Frustration among 13 commuting Pauli strings on six qubits

Each site has a spin ½ with Pauli matrices X, Y, Z, and a string is a product of these. Using the relations among its commuting terms, find the lowest eigenvalue E₀ of
  (a) H = −X₁Z₂Z₄ + 2X₁Z₃Z₅ − Z₁X₄X₅ + 2Z₂Z₃Y₆ − 3X₂X₄X₆ − X₃X₅X₆ − 2Z₄Z₅Y₆ − 2Y₁Y₂Y₅Z₆ − 3Z₁X₂X₅X₆ − 3Z₁X₃X₄X₆ − Z₂Z₃Z₄Z₅ − 3Y₂Z₃X₄Z₆ − 3X₃Z₄Y₅Z₆
  (b) H = −Z₁X₂Z₃ − X₁Z₂X₄ − 2X₁X₃Z₅ − 3Z₁Y₄Y₅ − X₂Y₄Y₆ + 3X₄Z₅Z₆ + 2Y₁X₂Y₃Z₅ + Y₁Z₂Z₄Y₅ + Y₁X₃Y₄X₅ − Y₁Y₃Z₄X₆ + Z₂X₃X₄Z₅ − 3X₂Z₃Y₄Y₅ − X₂Z₄Z₅X₆
  (c) H = −5X₁X₂X₄ + 4X₁Y₃Z₅ − 4Z₁Y₄Y₅ − 4X₂Y₃X₆ + 5Z₂Y₄Y₆ − 3X₄Z₅X₆ + 2Y₁X₂Z₄Y₅ + 5Z₁Z₂Y₅Y₆ − 4X₁X₂Z₅X₆ − 5X₁X₃X₅Y₆ − 2Y₂Y₃Y₄Z₆ + 4Z₂Z₄Z₅Z₆ − 5Z₃X₄X₅Z₆
  (d) H = Z₁Z₂X₃ + X₁Z₃Z₅ + 2Z₁Y₄Y₅ − Y₂Z₃X₆ − 2Z₂Y₄Y₆ − 2X₃Y₅Y₆ + 2X₁X₂Z₄Y₆ + 2Y₁Y₃Z₄Z₆ + 2X₁Z₃X₄X₆ − Z₁X₃Y₄Y₆ − Z₁Z₄X₅X₆ − 2Y₂Y₃Y₅Z₆ − 2X₃X₄X₅Z₆

(a) Give each string the sign that H favours: g₁ = X₁Z₂Z₄, g₂ = −X₁Z₃Z₅, g₃ = Z₁X₄X₅, g₄ = −Z₂Z₃Y₆, g₅ = X₂X₄X₆, g₆ = X₃X₅X₆, g₇ = Z₄Z₅Y₆, g₈ = Y₁Y₂Y₅Z₆, g₉ = Z₁X₂X₅X₆, g₁₀ = Z₁X₃X₄X₆, g₁₁ = Z₂Z₃Z₄Z₅, g₁₂ = Y₂Z₃X₄Z₆, g₁₃ = X₃Z₄Y₅Z₆. With the projectors uₖ = (1 − gₖ)/2,
  H = −27 + 2u₁ + 4u₂ + 2u₃ + 4u₄ + 6u₅ + 2u₆ + 4u₇ + 4u₈ + 6u₉ + 6u₁₀ + 2u₁₁ + 6u₁₂ + 6u₁₃.

Where a product is −1, at least one factor is −1. Among the frustrated products are
  g₁g₂g₁₁ = (−Z₂Z₃Z₄Z₅)(Z₂Z₃Z₄Z₅) = −1, so u₁ + u₂ + u₁₁ ≥ 1
  g₄g₅g₁₂ = (−Y₂Z₃X₄Z₆)(Y₂Z₃X₄Z₆) = −1, so u₄ + u₅ + u₁₂ ≥ 1
  g₂g₃g₈g₁₂ = (−Y₁Z₃X₄Y₅)(Y₁Y₂Y₅Z₆)(Y₂Z₃X₄Z₆) = (−Y₂Z₃X₄Z₆)(Y₂Z₃X₄Z₆) = −1, so u₂ + u₃ + u₈ + u₁₂ ≥ 1
With weights 2, 4 and 2 they add up to 2u₁ + 4u₂ + 2u₃ + 4u₄ + 4u₅ + 2u₈ + 2u₁₁ + 6u₁₂ ≥ 8. No coefficient exceeds H's, so E₀ ≥ −27 + 8 = −19.

The strings g₁, g₂, g₃, g₄, g₅ and g₆ are independent, so some state has g₁ = g₂ = g₃ = g₄ = g₅ = g₆ = 1. In it
  g₇ = g₁g₂g₄ = 1
  g₈ = g₂g₃g₄g₅ = 1
  g₉ = g₃g₅ = 1
  g₁₀ = g₃g₆ = 1
  g₁₁ = −g₁g₂ = −1
  g₁₂ = −g₄g₅ = −1
  g₁₃ = g₁g₂g₄g₆ = 1
It pays for g₁₁ and g₁₂, and has energy −27 + 2 + 6 = −19. The bounds meet, so E₀ = −19.

(b) Let g₁ = Z₁X₂Z₃, g₂ = X₁Z₂X₄, g₃ = X₁X₃Z₅, g₄ = Z₁Y₄Y₅, g₅ = X₂Y₄Y₆, g₆ = −X₄Z₅Z₆, g₇ = −Y₁X₂Y₃Z₅, g₈ = −Y₁Z₂Z₄Y₅, g₉ = −Y₁X₃Y₄X₅, g₁₀ = Y₁Y₃Z₄X₆, g₁₁ = −Z₂X₃X₄Z₅, g₁₂ = X₂Z₃Y₄Y₅, g₁₃ = X₂Z₄Z₅X₆. Then
  H = −21 + 2u₁ + 2u₂ + 4u₃ + 6u₄ + 2u₅ + 6u₆ + 4u₇ + 2u₈ + 2u₉ + 2u₁₀ + 2u₁₁ + 6u₁₂ + 2u₁₃.

Among the frustrated products are
  g₂g₃g₁₁ = (Z₂X₃X₄Z₅)(−Z₂X₃X₄Z₅) = −1, so u₂ + u₃ + u₁₁ ≥ 1
  g₅g₆g₁₃ = (−X₂Z₄Z₅X₆)(X₂Z₄Z₅X₆) = −1, so u₅ + u₆ + u₁₃ ≥ 1
With weights 2 and 2 they add up to 2u₂ + 2u₃ + 2u₅ + 2u₆ + 2u₁₁ + 2u₁₃ ≥ 4, so E₀ ≥ −21 + 4 = −17.

The strings g₁, g₂, g₃, g₄, g₅ and g₆ are independent, so some state has g₁ = g₃ = g₄ = g₅ = g₆ = 1, g₂ = −1. In it
  g₇ = g₁g₃ = 1
  g₈ = −g₂g₄ = 1
  g₉ = g₃g₄ = 1
  g₁₀ = g₁g₃g₅g₆ = 1
  g₁₁ = −g₂g₃ = 1
  g₁₂ = g₁g₄ = 1
  g₁₃ = −g₅g₆ = −1
It pays for g₂ and g₁₃, and has energy −21 + 2 + 2 = −17. The bounds meet, so E₀ = −17.

(c) Let g₁ = X₁X₂X₄, g₂ = −X₁Y₃Z₅, g₃ = Z₁Y₄Y₅, g₄ = X₂Y₃X₆, g₅ = −Z₂Y₄Y₆, g₆ = X₄Z₅X₆, g₇ = −Y₁X₂Z₄Y₅, g₈ = −Z₁Z₂Y₅Y₆, g₉ = X₁X₂Z₅X₆, g₁₀ = X₁X₃X₅Y₆, g₁₁ = Y₂Y₃Y₄Z₆, g₁₂ = −Z₂Z₄Z₅Z₆, g₁₃ = Z₃X₄X₅Z₆. Then
  H = −52 + 10u₁ + 8u₂ + 8u₃ + 8u₄ + 10u₅ + 6u₆ + 4u₇ + 10u₈ + 8u₉ + 10u₁₀ + 4u₁₁ + 8u₁₂ + 10u₁₃.

Among the frustrated products are
  g₁g₃g₇ = (Y₁X₂Z₄Y₅)(−Y₁X₂Z₄Y₅) = −1, so u₁ + u₃ + u₇ ≥ 1
  g₂g₄g₉ = (−X₁X₂Z₅X₆)(X₁X₂Z₅X₆) = −1, so u₂ + u₄ + u₉ ≥ 1
  g₄g₅g₁₁ = (−Y₂Y₃Y₄Z₆)(Y₂Y₃Y₄Z₆) = −1, so u₄ + u₅ + u₁₁ ≥ 1
  g₅g₆g₁₂ = (Z₂Z₄Z₅Z₆)(−Z₂Z₄Z₅Z₆) = −1, so u₅ + u₆ + u₁₂ ≥ 1
  g₁g₂g₁₁g₁₂ = (−X₂Y₃X₄Z₅)(Y₂Y₃Y₄Z₆)(−Z₂Z₄Z₅Z₆) = (Z₂Z₄Z₅Z₆)(−Z₂Z₄Z₅Z₆) = −1, so u₁ + u₂ + u₁₁ + u₁₂ ≥ 1
  g₁g₅g₉g₁₂ = (−X₁Y₂Z₄Y₆)(X₁X₂Z₅X₆)(−Z₂Z₄Z₅Z₆) = (Z₂Z₄Z₅Z₆)(−Z₂Z₄Z₅Z₆) = −1, so u₁ + u₅ + u₉ + u₁₂ ≥ 1
  g₂g₆g₁₀g₁₃ = (−X₁Y₃X₄X₆)(X₁X₃X₅Y₆)(Z₃X₄X₅Z₆) = (−Z₃X₄X₅Z₆)(Z₃X₄X₅Z₆) = −1, so u₂ + u₆ + u₁₀ + u₁₃ ≥ 1
With weights 4, 5, 3, 4, 1, 3 and 2 they add up to 8u₁ + 8u₂ + 4u₃ + 8u₄ + 10u₅ + 6u₆ + 4u₇ + 8u₉ + 2u₁₀ + 4u₁₁ + 8u₁₂ + 2u₁₃ ≥ 22, so E₀ ≥ −52 + 22 = −30.

The strings g₁, g₂, g₃, g₄, g₅ and g₁₀ are independent, so some state has g₁ = g₂ = g₃ = g₄ = g₅ = g₁₀ = 1. In it
  g₆ = −g₁g₂g₄ = −1
  g₇ = −g₁g₃ = −1
  g₈ = g₃g₅ = 1
  g₉ = −g₂g₄ = −1
  g₁₁ = −g₄g₅ = −1
  g₁₂ = g₁g₂g₄g₅ = 1
  g₁₃ = g₁g₄g₁₀ = 1
It pays for g₆, g₇, g₉ and g₁₁, and has energy −52 + 6 + 4 + 8 + 4 = −30. The bounds meet, so E₀ = −30.

(d) Let g₁ = −Z₁Z₂X₃, g₂ = −X₁Z₃Z₅, g₃ = −Z₁Y₄Y₅, g₄ = Y₂Z₃X₆, g₅ = Z₂Y₄Y₆, g₆ = X₃Y₅Y₆, g₇ = −X₁X₂Z₄Y₆, g₈ = −Y₁Y₃Z₄Z₆, g₉ = −X₁Z₃X₄X₆, g₁₀ = Z₁X₃Y₄Y₆, g₁₁ = Z₁Z₄X₅X₆, g₁₂ = Y₂Y₃Y₅Z₆, g₁₃ = X₃X₄X₅Z₆. Then
  H = −21 + 2u₁ + 2u₂ + 4u₃ + 2u₄ + 4u₅ + 4u₆ + 4u₇ + 4u₈ + 4u₉ + 2u₁₀ + 2u₁₁ + 4u₁₂ + 4u₁₃.

Among the frustrated products are
  g₃g₆g₁₀ = (−Z₁X₃Y₄Y₆)(Z₁X₃Y₄Y₆) = −1, so u₃ + u₆ + u₁₀ ≥ 1
  g₄g₆g₁₂ = (−Y₂Y₃Y₅Z₆)(Y₂Y₃Y₅Z₆) = −1, so u₄ + u₆ + u₁₂ ≥ 1
  g₂g₃g₉g₁₁ = (−Y₁Z₃Y₄X₅)(−X₁Z₃X₄X₆)(Z₁Z₄X₅X₆) = (−Z₁Z₄X₅X₆)(Z₁Z₄X₅X₆) = −1, so u₂ + u₃ + u₉ + u₁₁ ≥ 1
With weights 2, 2 and 2 they add up to 2u₂ + 4u₃ + 2u₄ + 4u₆ + 2u₉ + 2u₁₀ + 2u₁₁ + 2u₁₂ ≥ 6, so E₀ ≥ −21 + 6 = −15.

The strings g₁, g₂, g₃, g₄, g₅ and g₇ are independent, so some state has g₁ = g₂ = g₃ = g₅ = g₇ = 1, g₄ = −1. In it
  g₆ = g₁g₃g₅ = 1
  g₈ = −g₁g₄g₇ = 1
  g₉ = −g₄g₅g₇ = 1
  g₁₀ = −g₁g₅ = −1
  g₁₁ = g₂g₃g₄g₅g₇ = −1
  g₁₂ = −g₁g₃g₄g₅ = 1
  g₁₃ = −g₁g₂g₃g₄g₇ = 1
It pays for g₄, g₁₀ and g₁₁, and has energy −21 + 2 + 2 + 2 = −15. The bounds meet, so E₀ = −15.